Temple's bound for H₇⁶⁺ as a piece of the triangular lattice

Nuclei 1–7, each of charge 1, are fixed in the xy plane at (0,1), (0,3), (1,0), (1,2), (1,4), (2,1) and (2,3), with x in units of 1.25 and y in units of 1.25√3. An electron in ℝ³, at distances r₁, …, r₇ from them, has H = −½Δ − 1/r₁ − … − 1/r₇ in atomic units. We enclose its ground energy E from a trial function's mean ⟨H⟩ and variance σ².

Bounds are rounded outwards (lower ones down, upper ones up), and gaps come from the printed numbers. Each basis's ⟨H⟩ and Eckart's numerator are rounded up, and ρ and Eckart's denominator down.

The point group D₂h makes the sites within {1,2,6,7} and {3,5} equivalent. The distances, which the sums use unrounded, are
site | to 1 | to 2 | to 3 | to 4 | to 5 | to 6 | to 7 | others' charge/distance, summed | ⟨H⟩ in its 1s orbital
1 | 0 | 4.33 | 2.5 | 2.5 | 6.61 | 2.5 | 5 | 1.78 | −2.25
3 | 2.5 | 6.61 | 0 | 4.33 | 8.66 | 2.5 | 6.61 | 1.45 | −1.93
4 | 2.5 | 2.5 | 4.33 | 0 | 4.33 | 2.5 | 2.5 | 2.06 | −2.52

The ground state has no node, so the group leaves it unchanged, and all trial functions below are invariant too. If ρ is at most the next level of that symmetry, then ⟨(H−E)(H−ρ)⟩ ≥ 0, so E ≥ ⟨H⟩ − σ²/(ρ − ⟨H⟩) once ⟨H⟩ < ρ. Birman–Schwinger with N Sturmian shells on each of the 7 sites and a bounded tail certifies these floors under the first three such levels:
N | lowest | second | third | time
2 | −4.54 | −4.51 | −4.49 | 20 ms
4 | −2.90 | −2.65 | −2.49 | 20 ms
6 | −2.69 | −2.30 | −2.00 | 50 ms
8 | −2.65 | −2.21 | −1.83 | 90 ms
12 | −2.64 | −2.18 | −1.74 | 0.6 s
16 | −2.632 | −2.171 | −1.724 | 3.3 s
So take ρ = −2.18.

As a first trial function u, add up
3e^(−0.5rᵢ²) + 2e^(−3rᵢ²) for i = 1,2,6,7;
e^(−0.5rᵢ²) + e^(−3rᵢ²) for i = 3,5;
2e^(−0.1r₄²) + 10e^(−0.5r₄²) + 6e^(−3r₄²).
With T = −½Δ and V = T − H, normalized u has ⟨T⟩ = 0.424, ⟨V⟩ = 3.014, ‖Tu‖² = 0.700, 2⟨Tu,Vu⟩ = 3.758 and ⟨V²⟩ = 10.050. So ⟨H⟩ is in [−2.590, −2.589] and σ² = ‖Hu‖² − ⟨H⟩² ≈ 0.700 − 3.758 + 10.050 − 6.708, from unrounded integrals, is at most 0.285, which gives E ≥ −2.590 − 0.285/0.409 ≥ −3.29.

Now give each site Gaussians with exponents 0.025×2.5ʲ, j = 0–31 for s, 1–10 for p, 1–6 for d and 2–4 for f, and keep their combinations of that symmetry; the interval integrals take 10 s. Temple uses the Ritz vector, and Lehmann's bound is Temple's maximized over the basis, which grows in j or in angular momentum, whichever gives the smaller σ². The split is the percentage of σ² within 0.12 of a site, from 0.12 to 1.2, and beyond 1.2 (uncertified).
basis | size | ⟨H⟩ | σ² ≤ | split | Temple | Lehmann | its gap/(−E)
s, j≤3 | 12 | −2.564 | 0.382 | 37/53/10 | −3.56 | −3.47 | 34%
s, j≤6 | 21 | −2.613 | 0.255 | 78/17/5 | −3.21 | −3.11 | 19%
s, j≤10 | 33 | −2.614 | 0.0757 | 60/21/19 | −2.79 | −2.78 | 6.3%
s, j≤15 | 48 | −2.6148 | 0.0353 | 15/45/40 | −2.696 | −2.682 | 2.6%
sp, j≤15 | 78 | −2.6284 | 0.00944 | 50/30/20 | −2.650 | −2.648 | 0.75%
spd, j≤15 | 120 | −2.6295 | 0.00479 | 96/3/1 | −2.641 | −2.640 | 0.40%
spd, j≤20 | 135 | −2.62959 | 0.000678 | 70/20/10 | −2.6311 | −2.6309 | 0.050%
spd, j≤25 | 150 | −2.629590 | 0.000285 | 30/46/24 | −2.63023 | −2.63000 | 0.016%
spdf, j≤25 | 168 | −2.629602 | 0.000125 | 52/29/19 | −2.62989 | −2.62979 | 0.0071%
spdf, j≤31 | 186 | −2.6296025 | 8.11×10⁻⁵ | 26/45/29 | −2.629783 | −2.629692 | 0.0034%
In the last row Temple's bound is 8.11×10⁻⁵/0.450 ≈ 0.00018 under ⟨H⟩, and beats the Sturmian floor −2.632.

Raising the top exponent from 23283 to 2.3×10⁶ divides σ² by 7.1 and lifts Temple's bound by 0.0099, while the unrounded ⟨H⟩ moves by 8×10⁻⁹. A missing cusp costs variance in proportion to (charge × ψ)² at the site. The best ψ has |ψ| = 0.19 at {1,2,6,7}, |ψ| = 0.046 at {3,5} and |ψ| = 0.49 at {4}, which, counting every site, predicts shares of 37%, 1% and 62%; within 0.12 of the sites, the row spd, j≤15 has 38%, 1% and 61%.

Leaving out some of the 186 functions moves the two unrounded bounds as follows:
left out | ⟨H⟩ rises by | Lehmann falls by
j>10 | 6.7×10⁻⁶ | 0.089
exponents up to 0.0625 | 3.0×10⁻⁷ | 3.5×10⁻⁶
p | 0.00063 | 0.0077
d | 0.00093 | 0.0067
f | 1.2×10⁻⁵ | 0.00021
those on {1,2,6,7} | 0.028 | 0.029
those on {3,5} | 0.00068 | 0.00066
those on {4} | 0.036 | 0.017

The second level's floor from N = 4, −2.65, is under E itself and can't serve as ρ. With ρ = −2.3 from N = 6, Temple's last gap would be 0.00025 in place of 0.00018. Ignoring symmetry, ρ couldn't exceed the first excited level, about −2.416 (uncertified), which would widen the gap at least 2.1-fold. Lehmann's method with two levels under ρ = −1.73 gives E ≥ −2.629647. Its floor for the second level of this symmetry, with the second Ritz value, puts that level in [−2.166980, −2.166913], which is [0.46262, 0.46274] above E. By Eckart's inequality, at most (⟨H⟩ − E)/(ρ − E) ≤ 4.5×10⁻⁵/0.449 ≤ 0.00011 of the last Ritz vector's squared norm lies outside the true state. Altogether −2.629647 ≤ E ≤ −2.6296025.